How small can Br¹³⁺ be?

Br¹³⁺ (titanium-like bromine) has 22 electrons and a fixed nucleus, with H = Σᵢ(−½∇ᵢ² − 35/rᵢ) + W (continuum, nonrelativistic, atomic units), where W sums 1/rᵢⱼ over 231 pairs. What do bounds on energies prove about ⟨Σrᵢ⟩, ⟨Σrᵢ²⟩ and ⟨Σ1/rᵢ²⟩ in an exact ground state, of energy E?

Bounds are rounded outwards (lower ones down, upper ones up), as are the two percentages that pin ⟨Σ1/rᵢ²⟩. The gap and percentages come from the printed numbers.

The Hartree–Fock determinant [Ar] 3d⁴ ⁵D gives E ≤ −2496.3. So for an observable A and any number t, a lower bound L on H + tA gives, in the ground state, t⟨A⟩ ≥ L − E ≥ L + 2496.3. Smearing the 22 electrons to Gaussians of width s lowers their repulsion, and their difference from a screening charge (charges q shaped like exp(−r²/a²)) has a positive Coulomb energy. Dropping that square gives Onsager's inequality W ≥ Σᵢu(rᵢ) − D, with u(r) = maxₛ[Σq erf(r/√(a² + s²))/r − 1/(√(2π)s)] and D = ΣΣqq′/√(π(a² + a′²)). That leaves independent electrons, whose lowest levels we add up. At t = 0, (q, a) = (2, 0.046), (6.9, 0.14), (13, 0.44) gives D ≤ 714.79 (the unrounded sum of self-energies near 34.7, 136, 153 and cross terms near 106, 66.3, 219). At a few radii, with one term for each Gaussian and the smeared electron's self-energy last, adding the terms as rounded:

r | best s | u(r) | screened charge 35 − ru
0.02 | 0.030 | 39 + 54 + 33 − 13 = 113 | 32.7
0.05 | 0.037 | 30.8 + 51.7 + 33.1 − 10.8 = 104.8 | 29.8
0.1 | 0.054 | 19.1 + 45.1 + 32.5 − 7.4 = 89.3 | 26.1
0.2 | 0.089 | 10.0 + 31.5 + 30.6 − 4.5 = 67.6 | 21.5
0.5 | 0.20 | 4.00 + 13.75 + 22.27 − 1.99 = 38.03 | 16.0
1 | 0.43 | 2.00 + 6.89 + 12.72 − 0.93 = 20.68 | 14.3

Lower bounds on the filled levels of −½∇² − 35/r + u are 1s² −505.96, 2s² −79.78, 2p⁶ −74.18, 3s² −22.49, 3p⁶ −20.44, 3d⁴ −16.77, so E ≥ −1851.26 − 714.79 ≥ −2566.1. That gap, 69.8 or 2.8% of the upper bound's size, gets divided by t, so t can't be small, while a large t distorts the atom.

The virial theorem puts the kinetic energy at T ≤ 2566.1. Hardy's inequality gives ⟨Σ1/rᵢ²⟩ ≤ 8T ≤ 20529. Filling oscillator shells, 2 × 1.5 + 6 × 2.5 + 12 × 3.5 + 2 × 4.5 = 69, gives ⟨Σrᵢ²⟩ ≥ 69²/2T ≥ 0.92. Filling hydrogenic ones gives ⟨Σ1/rᵢ⟩ ≤ 2√((2/2 + 8/8 + 12/18)T) ≤ 166, so ⟨Σrᵢ⟩ ≥ 22²/166 ≥ 2.91. Adding tA to the one-electron potential, and refitting the screening, gives, around the best t:

A | t | L | ⟨A⟩
Σ1/rᵢ² | −0.02 | −2698.6 | ≤ 10115
Σ1/rᵢ² | −0.05 | −2960.5 | ≤ 9284
Σ1/rᵢ² | −0.1 | −3836.9 | ≤ 13406
Σ1/rᵢ² | 0.03 | −2405.8 | ≥ 3016
Σ1/rᵢ² | 0.07 | −2239.5 | ≥ 3668
Σ1/rᵢ² | 0.15 | −1999.5 | ≥ 3312
Σrᵢ | 50 | −2237.3 | ≥ 5.18
Σrᵢ | 100 | −1948.3 | ≥ 5.48
Σrᵢ | 200 | −1451.2 | ≥ 5.22
Σrᵢ² | 50 | −2424.6 | ≥ 1.43
Σrᵢ² | 100 | −2313.6 | ≥ 1.82
Σrᵢ² | 200 | −2144.2 | ≥ 1.76

With the term 100r², (q, a) = (1.7, 0.043), (6.1, 0.12), (14.2, 0.33) gives D ≤ 846.29 and, per electron, the lower bounds 1s² −494.45, 2s² −68.00, 2p⁶ −62.71, 3s² 2.03, 3p⁶ 2.92, 3d⁴ 3.07, so H + tA ≥ −1467.30 − 846.29 ≥ −2313.6. Hence ⟨Σrᵢ²⟩ ≥ (−2313.6 + 2496.3)/100 ≥ 1.82.

With the term 100r, (q, a) = (1.9, 0.044), (6.8, 0.14), (13.2, 0.3) gives D ≤ 894.82 and, per electron, the lower bounds 1s² −487.59, 2s² −50.58, 2p⁶ −46.91, 3s² 24.98, 3d¹⁰ 25.44, so H + tA ≥ −1053.44 − 894.82 ≥ −1948.3. Hence ⟨Σrᵢ⟩ ≥ (−1948.3 + 2496.3)/100 ≥ 5.48.

The term −0.05/r² lowers the effective l of s states to √(¼ − 0.1) − ½ = −0.11. Then (q, a) = (1.9, 0.038), (6.9, 0.13), (13.1, 0.43) gives D ≤ 744.55 and, per electron, the lower bounds 1s² −662.93, 2s² −93.48, 2p⁶ −76.70, 3s² −25.06, 3p⁶ −20.88, 3d⁴ −16.88, so H + tA ≥ −2215.94 − 744.55 ≥ −2960.5. Hence ⟨Σ1/rᵢ²⟩ ≤ (−2960.5 + 2496.3)/(−0.05) ≤ 9284.

For comparison, per electron in the determinant's (not canonical) orbitals:

subshell | ⟨1/r²⟩ | ⟨r⟩ | ⟨r²⟩
1s | 2392 | 0.0437 | 0.00255
2s | 241 | 0.193 | 0.0436
2p | 79.5 | 0.166 | 0.0337
3s | 45.8 | 0.522 | 0.310
3p | 14.8 | 0.518 | 0.309
3d | 7.85 | 0.482 | 0.274
sum over all 22 | 5955 | 7.55 | 3.86

So ⟨Σ1/rᵢ²⟩, of which 1s supplies 80%, is pinned between 61% and 156% of the determinant's value. The bound on ⟨Σrᵢ⟩ reaches 73% (from T alone, 39%), and that on ⟨Σrᵢ²⟩, of which 3p supplies 48%, reaches 47% (from T alone, 24%). Neither gets an upper bound, since for t < 0 the energy is unbounded below.